Quenched free energy of a disordered directed polymer on three lanes

A directed path runs along three lanes, and at each step stays, with weight x, or moves to an adjacent lane. It then gains the weight u, v or w of the lane it is in. Steps are independently of type A with w = 6 or B with w = 4, with probabilities 3/4 and 1/4, and x = 2, u = 1 and v = 1 throughout. Bound γ = lim ⟨ln Z⟩/N = −βf per step.

Bounds are rounded outwards (lower ones down, upper ones up), as are the least and greatest ratios below. Gaps come from the printed numbers.

The state is the lane. From the old state (row) to the new (column), the transfer matrices are A = [2 1 0; 1 2 6; 0 1 12] and B = [2 1 0; 1 2 4; 0 1 8].

By Jensen, averaging Z itself bounds γ from above: (3/4)A + (1/4)B = [4 2 0; 2 4 11; 0 2 22]/2 has the characteristic polynomial 2λ³ − 30λ² + 83λ − 44 and top eigenvalue 11.5804, so γ ≤ 2.4494. Multiplying each type's matrix by some c > 0 only adds ⟨ln c⟩ to γ, but can improve this annealed bound (Morita). Annealing shifts the types' frequencies to 0.814 and 0.186, and c = (2, 3) counters that. It gives [18 9 0; 9 18 48; 0 9 96]/4, with eigenvalue 25.3126, and subtracting (3/4) ln 2 + (1/4) ln 3 leaves γ ≤ 2.4368. Such weights on runs of 2, 3 and 4 steps give 2.4367226, 2.4367226 and 2.4367226. From below, ln Z is convex in the entries' logarithms, so each entry may be replaced by its geometric mean: [2 1 0; 1 2 5.42161; 0 1 10.8432] has eigenvalue 11.4250, and γ ≥ 2.4358.

End the product of matrices with the column e = (1, 1, 4), which doesn't change γ. A step M after the k steps W multiplies Z by a weighted mean of the ratios of WMe's components to We's, whatever came earlier. So the mean logarithms of the least and greatest ratio bound γ.
k = 0: Ae = (3, 27, 49): 3 to 27; Be = (3, 19, 33): 3 to 19. So ln 3 ≤ γ ≤ (3/4) ln 27 + (1/4) ln 19, or 1.098 ≤ γ ≤ 3.208.
k = 1: AAe = (33, 351, 615): 11 to 13; ABe = (25, 239, 415): 25/3 to 239/27; BAe = (33, 253, 419): 11 to 253/19; BBe = (25, 173, 283): 25/3 to 173/19. So (3/4) ln 11 + (1/4) ln(25/3) ≤ γ ≤ (9/16) ln 13 + (3/16) ln(239/27) + (3/16) ln(253/19) + (1/16) ln(173/19), or 2.328 ≤ γ ≤ 2.476.
k = 2: AAAe = (417, 4425, 7731): 12.570 to 139/11; AABe = (289, 2993, 5219): 8.486 to 289/33; ABAe = (319, 3053, 5281): 12.725 to 12.775; ABBe = (223, 2069, 3569): 43/5 to 223/25; BAAe = (417, 3195, 5271): 12.579 to 139/11; BABe = (289, 2163, 3559): 8.494 to 289/33; BBAe = (319, 2215, 3605): 12.738 to 12.804; BBBe = (223, 1503, 2437): 8.611 to 223/25. The unrounded ratios give 2.436 ≤ γ ≤ 2.449.
k = 3: AAAAe = (5259, 55653, 97197): 12.572 to 12.612; AAABe = (3571, 37589, 65621): 8.488 to 8.564; AABAe = (3691, 38111, 66425): 12.727 to 12.772; AABBe = (2515, 25775, 44897): 8.602 to 8.703; ABAAe = (4029, 38433, 66447): 12.582 to 12.631; ABABe = (2741, 25969, 44871): 8.496 to 8.593; ABBAe = (2853, 26379, 45475): 12.741 to 12.794; ABBBe = (1949, 17851, 30747): 8.615 to 8.740; BAAAe = (5259, 40191, 66273): 12.573 to 12.612; BAABe = (3571, 27151, 44745): 8.488 to 8.564; BABAe = (3691, 27549, 45301): 12.728 to 12.772; BABBe = (2515, 18637, 30621): 8.603 to 8.703; BBAAe = (4029, 27891, 45363): 12.583 to 12.631; BBABe = (2741, 18851, 30635): 8.497 to 8.593; BBBAe = (2853, 19169, 31055): 12.743 to 12.794; BBBBe = (1949, 12977, 20999): 8.616 to 8.740. The unrounded ratios give 2.4366 ≤ γ ≤ 2.4418.

Gaps are relative to the plain annealed bound's excess over the last row's midpoint, 0.0127.
k | sequences | γ ≥ | γ ≤ | gap | time
3 | 16 | 2.4366 | 2.4418 | 41% | <0.01 s
4 | 32 | 2.4367 | 2.4381 | 11% | <0.01 s
5 | 64 | 2.43672 | 2.43706 | 2.7% | <0.01 s
6 | 128 | 2.436722 | 2.436804 | 0.65% | <0.01 s
7 | 256 | 2.436722 | 2.436742 | 0.16% | <0.01 s
8 | 512 | 2.4367225 | 2.4367273 | 0.038% | <0.01 s
10 | 2,048 | 2.43672252 | 2.43672281 | 0.0023% | 0.02 s

The periodic chain AABA = [47 116 882; 148 955 9252; 211 1630 16146] grows at 2.4366 per step, below γ. Long pure stretches, with eigenvalues 12.5726 and 8.6185, give 2.4371, above γ.